Checking a proposed bound for the Ising model in a tilted field on an open chain of three sites

Each site has a spin ½ with Pauli matrices X, Y, Z, and a string is a product of these. A bound on the lowest eigenvalue E₀ is claimed by adding the numbered lines. Is the proof sound, and is the claim true?
  (a) H = 2Z₁Z₂ + 2Z₂Z₃ − 5X₁ − X₂ − 5X₃ − Z₁ − Z₂ − Z₃
    (1) 2Z₂Z₃ − Z₂ − Z₃ ≥ −2, as the strings commute, and their product keeps the three terms from all being negative
    (2) −5X₁ − Z₁ ≥ −√26, as these anticommute
    (3) 2Z₁Z₂ ≥ −2
    (4) −5X₃ ≥ −5
    Claim: E₀ ≥ −9 − √26
  (b) H = 3Z₁Z₂ + 3Z₂Z₃ − 5X₁ − 5X₂ − 5X₃ − Z₁ − 2Z₂ − Z₃
    (1) 3Z₁Z₂ − Z₁ − 2Z₂ ≥ −4, as one term is frustrated
    (2) −5X₁ ≥ −5
    (3) −5X₂ + 3Z₂Z₃ ≥ −√34, as these anticommute
    (4) −5X₃ − Z₃ ≥ −√26, as these anticommute
    Claim: E₀ ≥ −9 − √26 − √34
  (c) H = 2Z₁Z₂ + 2Z₂Z₃ − 5X₁ − 2X₂ − 5X₃ − 2Z₁ − Z₂ − 2Z₃
    (1) 2Z₂Z₃ − Z₂ − 2Z₃ ≥ −3, as one term is frustrated
    (2) −5X₁ − 2Z₁ ≥ −√29, as these anticommute
    (3) 2Z₁Z₂ ≥ −2
    (4) −5X₃ ≥ −5
    Claim: E₀ ≥ −10 − √29

Proved bounds are rounded outwards (lower ones down, upper ones up). Percentages come from the rounded numbers as printed.

(a) Line by line:
(1) (Z₂Z₃)(−Z₂) = −Z₃, so when the first two terms are negative the third is positive. The cheapest term to give up leaves −2.
(2) (−5X₁ − Z₁)² = 26, so the minimum is −√26.
(3) (2Z₁Z₂)² = 4, so the minimum is −2.
(4) (−5X₃)² = 25, so the minimum is −5.
The left sides add up to H − (−X₂), not to H. With the missing term bounded by its size, the argument proves only E₀ ≥ −2 − √26 − 2 − 5 − 1 = −10 − √26 ≥ −15.0991, against the claimed −9 − √26 ≈ −14.0990.

For an upper bound, take the state (unnormalized, with Z = 1 on ↑):
  5|↑↑↑⟩ + 6|↑↑↓⟩ + 7|↑↓↑⟩ + 4|↑↓↓⟩ + 6|↓↑↑⟩ + 7|↓↑↓⟩ + 4|↓↓↑⟩ + 2|↓↓↓⟩ on sites 1, 2 and 3, with ⟨X₁⟩ = ⟨X₃⟩ = 72/77, ⟨Z₁⟩ = ⟨Z₃⟩ = 1/11, ⟨X₂⟩ = 194/231, ⟨Z₂⟩ = 61/231, ⟨Z₁Z₂⟩ = ⟨Z₂Z₃⟩ = −23/77
This gives ⟨H⟩ = 2·(−23/77) + 2·(−23/77) − 5·(72/77) − 194/231 − 5·(72/77) − 1/11 − 61/231 − 1/11 = −911/77 ≤ −11.8311. That does not contradict the claim.

On any set of mutually anticommuting strings P, Σ⟨P⟩² ≤ 1, because the operator Σ⟨P⟩P has the mean Σ⟨P⟩² and squares to that same number. These inequalities can be added with weights. The weighted sets
  3 × {X₁, Z₁}
  2 × {X₂, Z₂}
  6 × {Z₁Z₂, X₁}
  3 × {X₃, Z₃}
  6 × {Z₂Z₃, X₃}
add up to 6⟨Z₁Z₂⟩² + 6⟨Z₂Z₃⟩² + 9⟨X₁⟩² + 2⟨X₂⟩² + 9⟨X₃⟩² + 3⟨Z₁⟩² + 2⟨Z₂⟩² + 3⟨Z₃⟩² ≤ 20. By Cauchy–Schwarz, with each squared coupling divided by its coefficient in that sum,
  ⟨H⟩² ≤ 20·(4/6 + 4/6 + 25/9 + 1/2 + 25/9 + 1/3 + 1/2 + 1/3) = 1540/9,
so E₀ ≥ −13.0810. The claim is true, though its proof was not sound.

Hence −13.0810 ≤ E₀ ≤ −11.8311, a gap of 11% of the trial energy's depth below the spectrum's mean (at 0). Numerically (uncertified) E₀ ≈ −11.8585, so the lower bound has 98% of the slack.

(b) Line by line:
(1) (Z₁Z₂)(−Z₁) = −Z₂, so when the first two terms are negative the third is positive. The cheapest term to give up leaves −4.
(2) (−5X₁)² = 25, so the minimum is −5.
(3) (−5X₂ + 3Z₂Z₃)² = 34, so the minimum is −√34.
(4) (−5X₃ − Z₃)² = 26, so the minimum is −√26.
The left sides add up to H. So the proof is sound, and E₀ ≥ −9 − √26 − √34 ≥ −19.9300.

For an upper bound, take the state:
  4|↑↑↑⟩ + 4|↑↑↓⟩ + 5|↑↓↑⟩ + 3|↑↓↓⟩ + 4|↓↑↑⟩ + 5|↓↑↓⟩ + 3|↓↓↑⟩ + 2|↓↓↓⟩ on sites 1, 2 and 3, with ⟨X₁⟩ = ⟨X₃⟩ = 19/20, ⟨Z₁⟩ = ⟨Z₃⟩ = 1/10, ⟨X₂⟩ = 9/10, ⟨Z₂⟩ = 13/60, ⟨Z₁Z₂⟩ = ⟨Z₂Z₃⟩ = −1/4
This gives ⟨H⟩ = 3·(−1/4) + 3·(−1/4) − 5·(19/20) − 5·(9/10) − 5·(19/20) − 1/10 − 2·(13/60) − 1/10 = −242/15 ≤ −16.1333.

Hence −19.9300 ≤ E₀ ≤ −16.1333, a gap of 24% of the trial energy's depth below the spectrum's mean (at 0). Numerically E₀ ≈ −16.1721, so the lower bound has 99% of the slack.

(c) Line by line:
(1) (Z₂Z₃)(−Z₂) = −Z₃, so when the first two terms are negative the third is positive. The cheapest term to give up leaves −3.
(2) (−5X₁ − 2Z₁)² = 29, so the minimum is −√29.
(3) (2Z₁Z₂)² = 4, so the minimum is −2.
(4) (−5X₃)² = 25, so the minimum is −5.
The left sides add up to H − (−2X₂), not to H. With the missing term bounded by its size, the argument proves only E₀ ≥ −3 − √29 − 2 − 5 − 2 = −12 − √29 ≥ −17.3852, against the claimed −10 − √29 ≈ −15.3852.

For an upper bound, take the state:
  2|↑↑↑⟩ + 2|↑↑↓⟩ + 4|↑↓↑⟩ + 2|↑↓↓⟩ + 2|↓↑↑⟩ + 2|↓↑↓⟩ + 2|↓↓↑⟩ + |↓↓↓⟩ on sites 1, 2 and 3, with ⟨X₁⟩ = ⟨X₂⟩ = ⟨X₃⟩ = 36/41, ⟨Z₁⟩ = ⟨Z₃⟩ = 15/41, ⟨Z₂⟩ = −9/41, ⟨Z₁Z₂⟩ = ⟨Z₂Z₃⟩ = −15/41
This gives ⟨H⟩ = 2·(−15/41) + 2·(−15/41) − 5·(36/41) − 2·(36/41) − 5·(36/41) − 2·(15/41) + 9/41 − 2·(15/41) = −543/41 ≤ −13.2439. That does not contradict the claim.

The weighted sets
  6 × {X₁, Z₁}
  3 × {X₂, Z₂}
  5 × {Z₁Z₂, X₁}
  1 × {Z₁Z₂, X₂}
  6 × {X₃, Z₃}
  1 × {Z₂Z₃, X₂}
  5 × {Z₂Z₃, X₃}
add up to 6⟨Z₁Z₂⟩² + 6⟨Z₂Z₃⟩² + 11⟨X₁⟩² + 5⟨X₂⟩² + 11⟨X₃⟩² + 6⟨Z₁⟩² + 3⟨Z₂⟩² + 6⟨Z₃⟩² ≤ 27. By Cauchy–Schwarz,
  ⟨H⟩² ≤ 27·(4/6 + 4/6 + 25/11 + 4/5 + 25/11 + 4/6 + 1/3 + 4/6) = 12393/55,
so E₀ ≥ −15.0110. The claim is true, though its proof was not sound.

Hence −15.0110 ≤ E₀ ≤ −13.2439, a gap of 13% of the trial energy's depth below the spectrum's mean (at 0). Numerically E₀ ≈ −13.2844, so the lower bound has 98% of the slack.